The mean repulsion in the lowest Pᵉ level of three bosons on a centre of charge 6, from bounds on energies

Three identical spinless bosons of unit mass and charge −1 move around a fixed charge Z = 6. In the continuum and in atomic units, H = Σᵢ(pᵢ²/2 − 6/rᵢ) + Σᵢ<ⱼ 1/rᵢⱼ. The sector Pᵉ has L = 1 and even parity, with multiplets at E₁ ≤ E₂ ≤ …. Enclose the mean of A = Σᵢ<ⱼ 1/rᵢⱼ in the exact state at E₁.

Bounds are rounded outwards (lower ones down, upper ones up), with the last percentage rounded down. Widths and that percentage come from the printed numbers.

Let E(s) be the lowest Pᵉ level of H + sA. Using the exact state as a trial function for it gives E(s) ≤ E₁ + s⟨A⟩. So an upper bound on E₁ and a lower bound on E(s) confine ⟨A⟩, from below if s > 0 and from above if s < 0. With 300 Gaussians exp(−Σ aᵢⱼ rᵢ·rⱼ) times one component of u × v, with u and v linear in the rᵢ, projected on Pᵉ, E₁ ≤ −22.090441. That state has ⟨A⟩ = 2.0985, which isn't a bound. A separate calculation gives E₁ ≥ −22.091 and E₂ ≥ −21.634.

The free step is s = −1, where the sector begins with 1s2p3p at −24.5. It gives ⟨A⟩ ≤ 2.410. For comparison, unscreened orbitals (1s2p3p) have, in Slater integrals, F⁰(1s,2p) + G¹(1s,2p)/3 + F⁰(1s,3p) + G¹(1s,3p)/3 + F⁰(2p,3p) − F²(2p,3p)/5 − G⁰(2p,3p) + G²(2p,3p)/5 ≈ (59/243 + 112/6561 + 1783/16384 + 297/65536 + 0.09394 − 2022/390625 − 0.009909 + 0.002265)Z ≈ 0.4543Z = 2.726.

Smaller steps need Temple's inequality, and so a lower bound ρ on the second level of H + sA. For s > 0, A ≥ 0 lets ρ stay at −21.634. For s < 0, H + sA = (1 − |s|)H + |s|(H − A), so ρ = −21.634(1 − |s|) − 24.5|s| will do. We reoptimize the Gaussians for each s, and use the form of the inequality that weights the residual by inverse kinetic energy, in ball arithmetic. The sixth column is the width of E(s)'s enclosure divided by the size of s.
s | ρ | E(s) ≤ | E(s) ≥ | ⟨A⟩ | width per step | seconds
−0.1 | −21.921 | −22.303349 | −22.303535 | ≤ 2.1310 | 0.0019 | 25
−0.03 | −21.720 | −22.153671 | −22.153820 | ≤ 2.1127 | 0.0050 | 25
−0.01 | −21.663 | −22.111456 | −22.111605 | ≤ 2.1164 | 0.015 | 23
−0.003 | −21.643 | −22.096739 | −22.096886 | ≤ 2.1484 | 0.049 | 22
0.003 | −21.634 | −22.084148 | −22.084295 | ≥ 2.0486 | 0.049 | 21
0.01 | −21.634 | −22.069487 | −22.069636 | ≥ 2.0805 | 0.015 | 22
0.03 | −21.634 | −22.027761 | −22.027924 | ≥ 2.0839 | 0.0054 | 23
0.1 | −21.634 | −21.883641 | −21.883881 | ≥ 2.0656 | 0.0024 | 25

The best steps are 0.03 and −0.03, so 2.0839 ≤ ⟨A⟩ ≤ 2.1127, a width of 1.4% of 2.0985. At s = 0 the same inequality gives E₁ ≥ −22.090587, a width of only 1.5×10⁻⁴. The upper bounds at s = 0 and ±0.1 bend as −0.31s², so a step costs about 0.31|s| + 1.5×10⁻⁴/|s|. That is least at |s| = 0.022, where the two sides add up to 0.027, against the actual 0.029.

With −22.090587 ≤ E₁ ≤ −22.090441, the virial theorem 2E₁ = ⟨A⟩ − 6⟨Σ1/rᵢ⟩ puts ⟨Σ1/rᵢ⟩ in [7.7107, 7.7157], against 8.167 without repulsion. By Jensen's inequality the mean distance between two bosons is at least 3/2.1127 ≥ 1.41, and the trial state's is 2.32. The unscreened 2.726 is at least 29% too high.